Lower bounds from smaller clusters, for α α p̄ π⁻ π⁻

Five point charges move in continuous three-dimensional space, with H = Σ pᵢ²/2mᵢ + Σᵢ<ⱼ qᵢqⱼ/rᵢⱼ and ħ = 1. Particles 1 to 5 are α, α, p̄, π⁻, π⁻, with charges +2, +2, −1, −1, −1 and masses 35.28, 35.28, 8.88, 1.321, 1.321 in muon masses, so that energies are in muonic hartree. Only Coulomb forces act, and nothing decays. E is the bottom of the spectrum, at zero total momentum, with identical particles symmetric in space. Labels such as 13 name groups of particles. Bound E by splitting H.

Bounds are rounded outwards (lower ones down, upper ones up). Gaps, and percentages of them, come from the printed numbers.

If H is split into pieces, E is at least the sum of their ground energies. An attraction −g/r with kinetic energy νk²/2, where the momentum k is conjugate to the separation, has the ground energy −g²/(2ν). An isolated pair has ν = 1/mᵢ + 1/mⱼ:
attracting pairs | g | ν | energy alone
13, 23 | 2 | 1/35.28 + 1/8.88 | −14.19
14, 15, 24, 25 | 2 | 1/35.28 + 1/1.321 | −2.547

Drop the repulsions (12, 34, 35, 45) and divide each particle's kinetic energy equally among its attractions. Rounded down, the pairs get ν₁₃ = ν₂₃ = 0.06575; ν₁₄ = ν₁₅ = ν₂₄ = ν₂₅ = 0.3879, so E ≥ −½[2 × 4/0.06575 + 4 × 4/0.3879] ≥ −81.461. Better, particle 1 gives all to 13; 2 gives all to 23; 3 gives 0.5 to 13 and 0.5 to 23; 4 gives 0.5 to 14 and 0.5 to 24; 5 gives 0.5 to 15 and 0.5 to 25. Then ν₁₃ = ν₂₃ = 0.08465; ν₁₄ = ν₁₅ = ν₂₄ = ν₂₅ = 0.3785, and E ≥ −½[2 × 4/0.08465 + 4 × 4/0.3785] ≥ −68.390.

At zero total momentum p₁ can be eliminated, and any combination Σcₙpₙ with cⱼ − cᵢ = 1 (and c₁ = 0) is conjugate to the separation of i and j. A semidefinite program picks
k₁₃ = 0.493p₂ + p₃ + 0.308p₄ + 0.308p₅, ν₁₃ = 0.1115
k₁₄ = 0.038p₂ + 0.024p₃ + p₄ + 0.028p₅, ν₁₄ = 0.4
k₁₅ = 0.038p₂ + 0.024p₃ + 0.028p₄ + p₅, ν₁₅ = 0.4
k₂₃ = −0.493p₂ + 0.507p₃ − 0.185p₄ − 0.185p₅, ν₂₃ = 0.1115
k₂₄ = −0.038p₂ − 0.014p₃ + 0.962p₄ − 0.011p₅, ν₂₄ = 0.4
k₂₅ = −0.038p₂ − 0.014p₃ − 0.011p₄ + 0.962p₅, ν₂₅ = 0.4
To three decimals, Σνk² is 0.057p₂² + 0.141p₃² + 0.785p₄² + 0.785p₅² + 0.057p₂·p₃ + 0.057p₂·p₄ + 0.057p₂·p₅ + 0.057p₃·p₄ + 0.057p₃·p₅ + 0.057p₄·p₅, and twice the kinetic energy is 0.057p₂² + 0.141p₃² + 0.785p₄² + 0.785p₅² + 0.057p₂·p₃ + 0.057p₂·p₄ + 0.057p₂·p₅ + 0.057p₃·p₄ + 0.057p₃·p₅ + 0.057p₄·p₅. Unrounded, the latter minus the former is positive semidefinite. So E ≥ −½[2 × 4/0.1115 + 4 × 4/0.4] ≥ −55.875.

A triple can also keep part of a repulsion. Each takes a positive part of the kinetic form, which fixes its three ν (rounded here, with their shares of the isolated values; the rest of each is spent in triples that lack that pair). Its energy is at least inf (hφ)/φ for its Hamiltonian h and any φ > 0 (Barta). Here log φ is a polynomial of 255 terms in compactified distances, and Bernstein expansions verify the infimum. With optimized shares:
134 (and likewise 135, 234, 235): potential −0.16/r₁₃ − 0.54/r₁₄ + 0.5/r₃₄, with ν₁₃ = 0.01164 (8.3%), ν₁₄ = 0.13014 (17%), ν₃₄ = 0.06394 (7.4%). Its pair 14 alone would have −1.120, and the triple is above −1.1666.
145 (and likewise 245): potential −0.46/r₁₄ − 0.46/r₁₅ + 0.5/r₄₅, with ν₁₄ = 0.1128 (14%), ν₁₅ = 0.1128 (14%), ν₄₅ = 0.1517 (10%). Its pair 14 alone would have −0.9379, and the triple is above −0.9466.
123: potential −1.68/r₁₃ − 1.68/r₂₃ + 1.96/r₁₂, with ν₁₃ = 0.1171 (83%), ν₂₃ = 0.1171 (83%), ν₁₂ = 0.0108 (19%). Its pair 13 alone would have −12.05, and the triple is above −12.1481.
124 (and likewise 125): potential −1/r₁₄ − 1/r₂₄ + 1.02/r₁₂, with ν₁₄ = 0.3697 (47%), ν₂₄ = 0.3697 (47%), ν₁₂ < 0.0001. Its pair 14 alone would have −1.352, and the triple is above −1.6153.
So E ≥ −4 × 1.1666 − 2 × 0.9466 − 12.1481 − 2 × 1.6153 ≥ −21.939.

From above, 300 correlated Gaussians give E ≤ −17.919, in ball arithmetic. Relative to that energy:
pieces | E ≥ | gap | seconds
pairs, equal shares | −81.461 | 355% | –
pairs, tuned shares | −68.390 | 282% | –
pairs, mixed momenta | −55.875 | 212% | 0.02
triples | −21.939 | 22% | 85
Thus −21.939 ≤ E ≤ −17.919, from the row for triples. Triples close 89% of the gap that pairs leave.

The rest is uncertified. The triples' own trial energies add up to −21.579, so up to about 9.0% of their gap comes from bounding them, and the rest from the splitting. In the Gaussian state the repulsion is 2.85 (12), 1.65 (34, 35) and 1.18 (45), or 15% of the pairs' gap of 37.956. Each triple's mean in that state exceeds its bound. The last column is the loss, relative to |E|, of the best splitting without that triple and its copies.
triple | mean | excess, over all copies | loss without it
134 (×4) | −0.7420 | 1.6984 | 10%
145 (×2) | −0.2299 | 1.4334 | 3.2%
123 | −11.8241 | 0.3240 | 95%
124 (×2) | −1.3335 | 0.5636 | 30%

The relaxations' optimal ⟨1/r⟩, beside the Gaussian state's:
pairs | coupling | pairs' optimum | triples' optimum | Gaussians
12 | +4 | dropped | 1.3 | 0.712
13, 23 | −2 | 17.9 | 8.0 | 7.44
14, 15, 24, 25 | −2 | 5.00 | 2.2 | 1.47
34, 35 | +1 | dropped | 0.52 | 0.827
45 | +1 | dropped | 0.39 | 1.18